Is Seidl's plan optimal for four electrons with a softened Coulomb repulsion?

On a continuous line, the unit cells from x = 0 to 7 have constant densities ρ = A 0.15, B 0.3, C 0.45, D 0.85, E 0.95, F 0.85, G 0.45. Pairs at distance d repel with w = 1/√(d² + 6.25). V is the least mean repulsion of any plan, a joint distribution of the 4 positions with density ρ.

Bounds on V are rounded outwards (lower ones down, upper ones up), and percentages come from the printed numbers. Numbers after “at least” are rounded down, and those after “within” up, as is the constant κ.

With ∫xρ = 16.5 and ∫x²ρ ≈ 78.23, the mean d² of a pair is at most (2/3)(78.23 − 272.25/4) ≈ 6.78, which would need a fixed centre of mass. As w is falling and convex in d², V ≥ 1.662.

The running totals of ρ are 0.15, 0.45, 0.9, 1.75, 2.7, 3.55, 4. Seidl's plan puts particles where they reach t, t + 1, t + 2 and t + 3, for t uniform in (0, 1), moving linearly through
t | positions | repulsion, at the unrounded positions
0 | 0, 3.12, 4.26, 5.35 | 1.650
0.15 | 1, 3.29, 4.42, 5.53 | 1.753
0.45 | 2, 3.65, 4.74, 5.88 | 1.849
0.55 | 2.22, 3.76, 4.84, 6 | 1.866
0.7 | 2.56, 3.94, 5, 6.33 | 1.867
0.75 | 2.67, 4, 5.06, 6.44 | 1.867
0.9 | 3, 4.16, 5.24, 6.78 | 1.866
1 | 3.12, 4.26, 5.35, 7 | 1.849
Integrating over t gives V ≤ 1.819566. The plan would be optimal if w were convex in d, but w is concave below d ≈ 1.77. The tangent at d = 3.19 stays under w down to 0, and using it on that stretch makes w convex and gives V ≥ 1.763451. The two differ because neighbours come within 1.06.

A plan on cell centres becomes a continuous one, with the same distances, when all particles slide together across their cells. This one gives V ≤ 1.828:
probability | cells | d | repulsion, rounded
0.15 | ADEF | 3, 4, 5, 1, 2, 1 | 0.2561 + 0.2120 + 0.1789 + 0.3714 + 0.3123 + 0.3714 = 1.7021
0.1 | BDEF | 2, 3, 4, 1, 2, 1 | 0.3123 + 0.2561 + 0.2120 + 0.3714 + 0.3123 + 0.3714 = 1.8355
0.1 | BDEG | 2, 3, 5, 1, 3, 2 | 0.3123 + 0.2561 + 0.1789 + 0.3714 + 0.2561 + 0.3123 = 1.6871
0.1 | BDFF | 2, 4, 4, 2, 2, 0 | 0.3123 + 0.2120 + 0.2120 + 0.3123 + 0.3123 + 0.4000 = 1.7609
0.2 | CDFF | 1, 3, 3, 2, 2, 0 | 0.3714 + 0.2561 + 0.2561 + 0.3123 + 0.3123 + 0.4000 = 1.9082
0.25 | CEEG | 2, 2, 4, 0, 2, 2 | 0.3123 + 0.3123 + 0.2120 + 0.4000 + 0.3123 + 0.3123 = 1.8612
0.1 | DDEG | 0, 1, 3, 1, 3, 2 | 0.4000 + 0.3714 + 0.2561 + 0.3714 + 0.2561 + 0.3123 = 1.9673

For a lower bound, take any plan and round each coordinate up or down at random, independently and without bias, to a mesh of spacing h. That adds a variance of h²/6 on average, so if w″ ≤ κ the repulsion rises by at most κh²/6 for each pair, or κh² in all. Here w″ peaks at d² = 9.375, and κ = 0.013 suffices. Whatever the plan, each cell's weight goes equally to its ends, giving node occupations m. So for any potential u on the nodes, the rounded plan costs at least the mesh bound, Σmu + min(repulsion − Σu), minimized over all their configurations. For h = 1, with an optimal u rounded:
x = 0, 1, 2, 3, 4, 5, 6, 7: m = 0.075, 0.225, 0.375, 0.65, 0.9, 0.9, 0.65, 0.225; u = 0, 0.113, 0.258, 0.401, 0.473, 0.448, 0.316, 0.168
Rounded down, Σmu is 1.4549 and the minimum is 0.3401, with particles at 2, 4, 5 and 7.

Finer meshes, with upper bounds from sliding plans across cells of side h (the best of which stands for V in gap/V), give
h | nodes | mesh bound | κh², rounded up | V ≥ | V ≤ | gap/V | time
1 | 8 | 1.795 | 0.013 | 1.782 | 1.828 | 2.5% | 0.02 s
1/2 | 15 | 1.8064 | 0.0033 | 1.8031 | 1.8145 | 0.63% | 0.02 s
1/4 | 29 | 1.80985 | 0.00082 | 1.80903 | 1.81174 | 0.15% | 0.08 s
1/8 | 57 | 1.81059 | 0.00021 | 1.81038 | 1.81107 | 0.038% | 0.4 s
1/16 | 113 | 1.810789 | 0.000051 | 1.810738 | 1.810912 | 0.0096% | 3 s

In the finest mesh plan, particles can coincide, and the centre of mass has variance 0.088, against 0.24 in Seidl's. A particle's mean distance to its nearest neighbour, by its cell, is (uncertified)
cell | A | B | C | D | E | F | G
Seidl's plan | 2.71 | 1.97 | 1.41 | 1.11 | 1.09 | 1.11 | 1.41
mesh plan | 3.00 | 2.33 | 1.30 | 0.76 | 0.53 | 0.62 | 1.92

The best of these bounds are 1.810738 ≤ V ≤ 1.810912, so Seidl's plan is too high by at least 0.47%. Changing the range in w = 1/√(d² + s), and taking the better of the mesh h = 1/8 and the bounds from Seidl's plan:
s | V ≥ | V ≤ | Seidl's plan | which is
1 | 2.7882 | 2.7909 | 2.7909 | within 0.097%, but not proved optimal
2.25 | 2.3996 | 2.4010 | 2.4010 | within 0.059%, but not proved optimal
16 | 1.29505 | 1.29533 | 1.30263 | too high by at least 0.56%
56.25 | 0.759108 | 0.759171 | 0.761835 | too high by at least 0.35%